One electron on the bare nuclei of C₃H₃NO₂ (SMILES O=C=NC1CO1)

The 9 nuclei of C₃H₃NO₂ are fixed by this idealized Z-matrix, in bohr and degrees:
O1
C2 O1 2.2
N3 C2 2.2 O1 180
C4 N3 2.75 C2 113
C5 C4 2.85 N3 117 C2 −150
O6 C5 2.7 C4 58 N3 105
H7 C4 2.05 N3 117 C2 65
H8 C5 2.05 C4 118 O6 105
H9 C5 2.05 C4 119 O6 −105
One nonrelativistic electron in ℝ³ has H = −½Δ − Σ Zᵢ/rᵢ in atomic units. We enclose the deepest levels of this ion, C₃H₃NO₂⁴³⁺.

Bounds are rounded outwards (lower ones down, upper ones up). Percentages come from the printed numbers.

Near a nucleus Z, the other 8 attract by Φ + U₁ + U₂ + …, where the multipole Uₗ has the angular mean square (Mₗrˡ)²/(2l+1), so M₁ is the field. Its 1s level should be near e = −Z²/2 − Φ. Distances are shown rounded, but all sums use them unrounded.
O1: Φ = 6/2.2 + 7/4.4 + 6/6.03 + 6/8.60 + 8/7.22 + 1/6.53 + 1/10.2 + 1/9.24 ≈ 7.478, so e ≈ −39.478. The fields, 1.2 from C2, 0.36 from N3, 0.16 from C4, 0.15 from O6 and 4 more, combine to M₁ = 2.00; M₂ = 0.687 and M₃ = 0.278.
C2: Φ = 8/2.2 + 7/2.2 + 6/4.14 + 6/6.60 + 8/5.64 + 1/4.99 + 1/8.29 + 1/7.15 ≈ 11.056, so e ≈ −29.056. The fields, 1.7 from O1, 1.4 from N3, 0.35 from C4, 0.25 from O6 and 4 more, combine to M₁ = 0.639; M₂ = 1.47 and M₃ = 0.052.
N3: Φ = 8/4.4 + 6/2.2 + 6/2.75 + 6/4.78 + 8/4.61 + 1/4.11 + 1/6.52 + 1/5.13 ≈ 10.310, so e ≈ −34.810. The fields, 1.2 from C2, 0.79 from C4, 0.41 from O1, 0.38 from O6 and 4 more, combine to M₁ = 1.62; M₂ = 0.683 and M₃ = 0.346.
C4: Φ = 8/6.03 + 6/4.14 + 7/2.75 + 6/2.85 + 8/2.69 + 1/2.05 + 1/4.22 + 1/4.24 ≈ 11.357, so e ≈ −29.357. The fields, 1.1 from O6, 0.93 from N3, 0.74 from C5, 0.35 from C2 and 4 more, combine to M₁ = 1.24; M₂ = 0.505 and M₃ = 0.298.
C5: Φ = 8/8.60 + 6/6.60 + 7/4.78 + 6/2.85 + 8/2.7 + 1/4.19 + 2×1/2.05 ≈ 9.589, so e ≈ −27.589. The fields, 1.1 from O6, 0.74 from C4, 0.31 from N3, 0.24 from H8 and 4 more, combine to M₁ = 1.83; M₂ = 0.453 and M₃ = 0.228.
O6: Φ = 8/7.22 + 6/5.64 + 7/4.61 + 6/2.69 + 6/2.7 + 1/4.11 + 1/4.05 + 1/4.06 ≈ 8.875, so e ≈ −40.875. The fields, 0.83 from C4, 0.82 from C5, 0.33 from N3, 0.19 from C2 and 4 more, combine to M₁ = 1.90; M₂ = 0.408 and M₃ = 0.121.

Cutting space into disjoint balls and their exterior, with Neumann conditions, lowers every level. For a nucleus alone in a ball of radius d, the slopes of hydrogen's regular s and p solutions at Zd give floors, in units of Z²: O (d = 0.9) has its first two levels above −0.501×64 and −0.167×64; N (d = 0.8) has its first two levels above −0.503×49 and −0.181×49; C (d = 0.8) has its first two levels above −0.509×36 and −0.193×36; H (d = 0.6) has no level under −2.557. In C2's ball the others attract by at most Σ Z/(distance − 0.8) ≈ 8/1.4 + 7/1.4 + 6/3.34 + 6/5.80 + 8/4.84 + 1/4.19 + 1/7.49 + 1/6.35, which rounds up to 15.8. The exterior's potential is harmonic, so it is lowest on some ball's surface. For each ball, here are that attraction, the floors under its first two levels, and the floor under the potential on its surface.
ball | others | first | second | surface
O1 | 10.3 | −42.4 | −21.0 | −19.2
C2 | 15.8 | −34.2 | −22.8 | −23.3
N3 | 14.0 | −38.7 | −22.9 | −22.8
C4 | 15.5 | −33.9 | −22.5 | −23.0
C5 | 12.9 | −31.3 | −19.9 | −20.4
O6 | 12.1 | −44.2 | −22.8 | −21.0
H7 (the worst H) | 13.3 | −15.9 | – | −15.0
So at most 6 levels lie under ρ = −23.3, set by C2's surface, and the ground energy is at least −44.2, against −968 for the united atom.

With that count, Temple's lower bound lies about σ²/(−23.3 − e) under the energy of a trial function with variance σ². A plain 1s has σ² ≈ M₁²/Z² + 9M₂²/2Z⁴ + 45M₃²/Z⁶. The factor 1 + Σ Uₗ(1/(lZ²) + r/((l+1)Z)), over l ≤ L, cancels those multipoles and gains about 9M₁²/4Z⁴ + 15M₂²/2Z⁶ + 525M₃²/8Z⁸.
O1: σ² ≈ 2.00²/64 + 0.687²/910 + 0.278²/5825 ≈ 0.063, and with every remainder bounded it is at most 0.063, costing 0.063/16.2 = 0.0039. Polarizing gains 0.0022 + 1.4×10⁻⁵ + 3.0×10⁻⁷, and leaves σ² ≤ 0.00076, 6.1×10⁻⁵, 4.2×10⁻⁵ for L = 1, 2, 3.
C2: σ² ≈ 0.639²/36 + 1.47²/288 + 0.052²/1037 ≈ 0.019, and with every remainder bounded it is at most 0.020, costing 0.020/5.76 = 0.0035. Polarizing gains 0.00071 + 0.00035 + 1.1×10⁻⁷, and leaves σ² ≤ 0.0081, 0.00017, 0.00017 for L = 1, 2, 3.
N3: σ² ≈ 1.62²/49 + 0.683²/534 + 0.346²/2614 ≈ 0.054, and with every remainder bounded it is at most 0.055, costing 0.055/11.5 = 0.0048. Polarizing gains 0.0025 + 3.0×10⁻⁵ + 1.4×10⁻⁶, and leaves σ² ≤ 0.00099, 0.00012, 5.6×10⁻⁵ for L = 1, 2, 3.
C4: σ² ≈ 1.24²/36 + 0.505²/288 + 0.298²/1037 ≈ 0.044, and with every remainder bounded it is at most 0.045, costing 0.045/6.06 = 0.0074. Polarizing gains 0.0027 + 4.1×10⁻⁵ + 3.5×10⁻⁶, and leaves σ² ≤ 0.0011, 0.00019, 7.4×10⁻⁵ for L = 1, 2, 3.
C5: σ² ≈ 1.83²/36 + 0.453²/288 + 0.228²/1037 ≈ 0.094, and with every remainder bounded it is at most 0.095, costing 0.095/4.29 = 0.022. Polarizing gains 0.0058 + 3.3×10⁻⁵ + 2.0×10⁻⁶, and leaves σ² ≤ 0.0017, 0.00039, 0.00032 for L = 1, 2, 3.
O6: σ² ≈ 1.90²/64 + 0.408²/910 + 0.121²/5825 ≈ 0.057, and with every remainder bounded it is at most 0.057, costing 0.057/17.6 = 0.0032. Polarizing gains 0.0020 + 4.8×10⁻⁶ + 5.7×10⁻⁸, and leaves σ² ≤ 0.00030, 3.3×10⁻⁵, 3.0×10⁻⁵ for L = 1, 2, 3.

Lehmann's method treats the 6 functions together: if (H−λ)(H−ρ) is negative on the span of m of them, m levels lie between λ and ρ. Terms between sites are bounded by Cauchy–Schwarz. This and Ritz's upper bounds take 0.7 s of interval arithmetic. The table has each level's enclosure without polarization, its widths before rounding as L grows, and the best enclosure.
level | near | L=0 | widths at L=1, 2, 3 | best | width/Φ
1 | O6 | [−40.8783, −40.8749] | 2×10⁻⁵, 2×10⁻⁶, 1×10⁻⁶ | [−40.876982, −40.876979] | 3×10⁻⁵%
2 | O1 | [−39.4820, −39.4780] | 5×10⁻⁵, 3×10⁻⁶, 2×10⁻⁶ | [−39.480229, −39.480226] | 4×10⁻⁵%
3 | N3 | [−34.8147, −34.8099] | 9×10⁻⁵, 1×10⁻⁵, 4×10⁻⁶ | [−34.812416, −34.812410] | 6×10⁻⁵%
4 | C4 | [−29.3644, −29.3569] | 0.0002, 3×10⁻⁵, 1×10⁻⁵ | [−29.35972, −29.35970] | 0.0002%
5 | C2 | [−29.0591, −29.0556] | 0.001, 4×10⁻⁵, 4×10⁻⁵ | [−29.05674, −29.05669] | 0.0005%
6 | C5 | [−27.612, −27.589] | 0.0004, 8×10⁻⁵, 7×10⁻⁵ | [−27.59515, −27.59507] | 0.0008%

The O levels spread over at least 1.39, from O6 up to O1. The C levels spread over at least 1.76, from C4 up to C5. To more digits C5's e is in [−27.5891684, −27.5891683], so level 6 lies between 0.00590 and 0.00599 below it. The balls' −44.2 was 8.1% too low.